Building the Kantorovich potential of three electrons on 6 sites of a simple cubic lattice

A finite lattice model has three electrons, at most one per site. The sites are A (0,0,0), B (1,0,0), C (2,0,0), D (2,0,1), E (1,1,1), F (2,1,1). The Coulomb pair energy 60/r is rounded to w = 60, 42, 35, 30, 27, 24 at squared distances r² = 1, 2, 3, 4, 5, 6. The mean occupations are ρ = A 0.7, B 0.7, C 0.5, D 0.2, E 0.3, F 0.6. A plan is a mixture of configurations (lists of occupied sites) with these means, and V is the least mean repulsion of any plan. No quantum state with these occupations has less.

The pair energies are
   B  C  D  E  F
A 60 30 27 35 24
B    60 42 42 35
C       60 35 42
D          42 60
E             60

Given any potential u on the sites, call a configuration's repulsion minus its sum of u its net energy. If c is the lowest of the 20 net energies, averaging gives V ≥ c + Σ u_i ρ_i. Start from the Fermi–Amaldi potential, 2/3 of Σ_{j≠i} w_ij ρ_j, rounded: u = A 58, B 76, C 74, D 85, E 77, F 62. The lowest is ADE, with c = 104 − 58 − 85 − 77 = −116, so V ≥ −116 + 208.1 = 92.1.

If every lowest configuration has at most k electrons in a set S, but ρ(S) > k, raising u on S by δ gains δ(ρ(S) − k), until a fuller configuration ties. Each step scans many sets for an S with a large gain. It lists the configurations that are lowest, then one that ties with them soonest and its present net energy.
1. S = ABF has ρ = 2 but gets 1 from ADE. ACF has 2 there, at 96 − 58 − 74 − 62 = −98, so δ = 18. Now u = (76, 94, 74, 85, 77, 80), c = −134, V ≥ 110.1.
2. S = BC has ρ = 1.2 but gets at most 1 from ACF, ADE. BCF has 2 there, at 137 − 94 − 74 − 80 = −111, so δ = 23. Now u = (76, 117, 97, 85, 77, 80), c = −157, V ≥ 114.7.
3. S = ABE has ρ = 1.7 but gets 1 from ACF, BCF. ABF has 2 there, at 119 − 76 − 117 − 80 = −154, so δ = 3. Now u = (79, 120, 97, 85, 80, 80), c = −160, V ≥ 116.8.
4. S = ABCD has ρ = 2.1 but gets 2 from ABF, ACF, BCE, BCF. ABD has 3 there, at 129 − 79 − 120 − 85 = −155, so δ = 5. Now u = (84, 125, 102, 90, 80, 80), c = −170, V ≥ 117.3.
5. S = DEF has ρ = 1.1 but gets 1 from ABD, ABF, ACF, BCE, BCF. BDE has 2 there, at 126 − 125 − 90 − 80 = −169, so δ = 1. Now u = (84, 125, 102, 91, 81, 81), c = −171, V ≥ 117.4.

The lowest configurations can now be mixed into ρ, and such a plan attains the bound:
probability | configuration | repulsion | sum of u
0.3 | ABF | 60 + 24 + 35 = 119 | 290
0.3 | ACF | 30 + 24 + 42 = 96 | 267
0.2 | BCE | 60 + 42 + 35 = 137 | 308
0.1 | ABD | 60 + 27 + 42 = 129 | 300
0.1 | BDE | 42 + 42 + 42 = 126 | 297
Hence V = 0.3·119 + 0.3·96 + 0.2·137 + 0.1·129 + 0.1·126 = 117.4, which is 38.48 below the mean field, Σ_{i<j} w_ij ρ_i ρ_j = 155.88. Relative to that 38.48, the gap was 66% initially, 19% after step 1, 1.6% after step 3 and 0.26% after step 4.

Other starting points would have given:
trial potential | u, rounded | lowest | V ≥ | gap
zero | 0, 0, 0, 0, 0, 0 | ACF | 96 | 56%
the Hartree potential Σ_{j≠i} w_ij ρ_j | 87, 114, 111, 127, 116, 92 | BDE | 80.6 | 96%
the potential of ρ less the one unit of charge nearest the site (its own first) | 69, 96, 81, 79, 76, 68 | ACE | 109.4 | 21%